A sum of squares for free fermions on a strip of three triangles

The c are fermion operators, and n = c†c. There are N particles. Enclose the lowest eigenvalue E₀ of
  (a) H = −n₁ − n₅ − (c†₁c₂ + c†₁c₃ + c†₂c₃ + c†₂c₄ + c†₃c₄ + c†₃c₅ + c†₄c₅ + h.c.); N = 3
  (b) H = −n₂ + 3n₃ − n₄ − (c†₁c₂ − c†₁c₃ − c†₂c₃ + c†₂c₄ − c†₃c₄ − c†₃c₅ + c†₄c₅ + h.c.); N = 3

Bounds are rounded outwards (lower ones down, upper ones up). Unless stated otherwise, percentages come from the rounded numbers as printed.

(a) The aim is to write the energy as a constant plus squares A†A, whose means cannot be negative. H is unchanged by complex conjugation and the site permutation (1 5)(2 4). Average the ground state over the group that these generate, and write ≃ between operators that then have equal means. Then H ≃ −2n₁ − 4c†₁c₂ − 4c†₁c₃ − 4c†₂c₃ − 2c†₂c₄. Take
  A₁ = c₂ − c₄
    A₁†A₁ = n₂ + n₄ − (c†₂c₄ + h.c.) ≃ 2n₂ − 2c†₂c₄
  A₂ = 8c†₂ + 5c†₃ + 8c†₄
    A₂†A₂ = 153 − 64n₂ − 25n₃ − 64n₄ − (40c†₂c₃ + 64c†₂c₄ + 40c†₃c₄ + h.c.) ≃ 153 − 128n₂ − 25n₃ − 160c†₂c₃ − 128c†₂c₄
  A₃ = 4c†₃ + 4c†₄ + 9c†₅
    A₃†A₃ = 113 − 16n₃ − 16n₄ − 81n₅ − (16c†₃c₄ + 36c†₃c₅ + 36c†₄c₅ + h.c.) ≃ 113 − 81n₁ − 16n₂ − 16n₃ − 72c†₁c₂ − 72c†₁c₃ − 32c†₂c₃
  (Σn − 3) ≃ −3 + 2n₁ + 2n₂ + n₃, whose mean is 0
Let W = 6A₁†A₁ + A₂†A₂ + 4A₃†A₃ + 90(Σn − 3), and compare it with the energy term by term:
operator | coefficient in W | in 72H
c†₁c₂ | 4·(−72) = −288 | −288
c†₁c₃ | 4·(−72) = −288 | −288
c†₂c₃ | −160 + 4·(−32) = −288 | −288
c†₂c₄ | 6·(−2) − 128 = −140 | −144
n₁ | 4·(−81) + 90·2 = −144 | −144
n₂ | 6·2 − 128 + 4·(−16) + 90·2 = 0 | 0
n₃ | −25 + 4·(−16) + 90 = 1 | 0
1 | 153 + 4·113 + 90·(−3) = 335 | 0
So 72H ≃ W − 335 − n₃ − 4c†₂c₄. As ⟨W⟩ ≥ 0 and products of n's have means in [0, 1] and the other terms in [−½, ½], E₀ ≥ (−335 − 1 − 2)/72 = −169/36 ≥ −4.6945.

For an upper bound, take the state (unnormalized; a ket lists its sites' occupations, and its own creation operators stand in the order of those sites):
  2|11100⟩ + 2|11010⟩ + 5|11001⟩ − |10110⟩ + 3|10101⟩ + 5|10011⟩ − |01110⟩ − |01101⟩ + 2|01011⟩ + 2|00111⟩ on sites 1, 2, 3, 4 and 5, with ⟨c†₁c₂⟩ = ⟨c†₄c₅⟩ = 4/39, ⟨c†₁c₃⟩ = ⟨c†₂c₃⟩ = ⟨c†₃c₄⟩ = ⟨c†₃c₅⟩ = 17/78, ⟨c†₂c₄⟩ = 29/78, ⟨n₁⟩ = ⟨n₅⟩ = 34/39
This gives −4·(4/39) − 8·(17/78) − 2·(29/78) = −113/39 from the hopping and −2·(34/39) = −68/39 from the site terms. So ⟨H⟩ = −181/39 ≤ −4.6410.

Hence −4.6945 ≤ E₀ ≤ −4.6410, a gap of 1.8% of the energy that the trial state gains by hopping (2.897). Numerically (uncertified) E₀ ≈ −4.6503, so the lower bound has 83% of the slack. Of the unrounded lower bound's slack in the ground state, in shares rounded to add up, the squares in turn hold 55%, under 1%, 4%, and the leftover terms 41%.

(b) Average as before. Then H ≃ −2n₂ + 3n₃ − 4c†₁c₂ + 4c†₁c₃ + 4c†₂c₃ − 2c†₂c₄. Take
  A₁ = 4c₂ + 10c₃ − c₄ + 5c₅
    A₁†A₁ = 16n₂ + 100n₃ + n₄ + 25n₅ + (40c†₂c₃ − 4c†₂c₄ + 20c†₂c₅ − 10c†₃c₄ + 50c†₃c₅ − 5c†₄c₅ + h.c.) ≃ 25n₁ + 17n₂ + 100n₃ − 10c†₁c₂ + 100c†₁c₃ + 40c†₁c₄ + 60c†₂c₃ − 8c†₂c₄
  A₂ = c†₂ − c†₃ + 3c†₄ + 2c†₅
    A₂†A₂ = 15 − n₂ − n₃ − 9n₄ − 4n₅ + (c†₂c₃ − 3c†₂c₄ − 2c†₂c₅ + 3c†₃c₄ + 2c†₃c₅ − 6c†₄c₅ + h.c.) ≃ 15 − 4n₁ − 10n₂ − n₃ − 12c†₁c₂ + 4c†₁c₃ − 4c†₁c₄ + 8c†₂c₃ − 6c†₂c₄
  (Σn − 3) ≃ −3 + 2n₁ + 2n₂ + n₃, whose mean is 0
Let W = 2A₁†A₁ + 21A₂†A₂ + 17(Σn − 3):
operator | in W | in 72H
c†₁c₂ | 2·(−10) + 21·(−12) = −272 | −288
c†₁c₃ | 2·100 + 21·4 = 284 | 288
c†₂c₃ | 2·60 + 21·8 = 288 | 288
c†₂c₄ | 2·(−8) + 21·(−6) = −142 | −144
n₂ | 2·17 + 21·(−10) + 17·2 = −142 | −144
n₃ | 2·100 + 21·(−1) + 17 = 196 | 216
c†₁c₄ | 2·40 + 21·(−4) = −4 | 0
n₁ | 2·25 + 21·(−4) + 17·2 = 0 | 0
1 | 21·15 + 17·(−3) = 264 | 0
So 72H ≃ W − 264 − 2n₂ + 20n₃ − 16c†₁c₂ + 4c†₁c₃ + 4c†₁c₄ − 2c†₂c₄. Thus E₀ ≥ (−264 − 2 − 8 − 2 − 2 − 1)/72 = −31/8 = −3.875.

For an upper bound, take the state:
  3|11100⟩ − 7|11010⟩ − 7|11001⟩ − |10110⟩ + 2|10101⟩ − 7|10011⟩ − 3|01110⟩ − |01101⟩ − 7|01011⟩ + 3|00111⟩ on sites 1, 2, 3, 4 and 5, with ⟨c†₁c₂⟩ = ⟨c†₄c₅⟩ = 50/229, ⟨c†₁c₃⟩ = ⟨c†₃c₅⟩ = −49/229, ⟨c†₂c₃⟩ = ⟨c†₃c₄⟩ = −28/229, ⟨c†₂c₄⟩ = 55/229, ⟨n₂⟩ = ⟨n₄⟩ = 166/229, ⟨n₃⟩ = 33/229
This gives −4·(50/229) + 4·(−49/229) + 4·(−28/229) − 2·(55/229) = −618/229 from the hopping and −2·(166/229) + 3·(33/229) = −233/229 from the site terms. So ⟨H⟩ = −851/229 ≤ −3.7161.

Hence −3.875 ≤ E₀ ≤ −3.7161, a gap of 5.9% of the energy that the trial state gains by hopping (2.699). Numerically E₀ ≈ −3.7321, so the lower bound has 90% of the slack. The squares hold 2%, 0%, and the leftover terms 98%.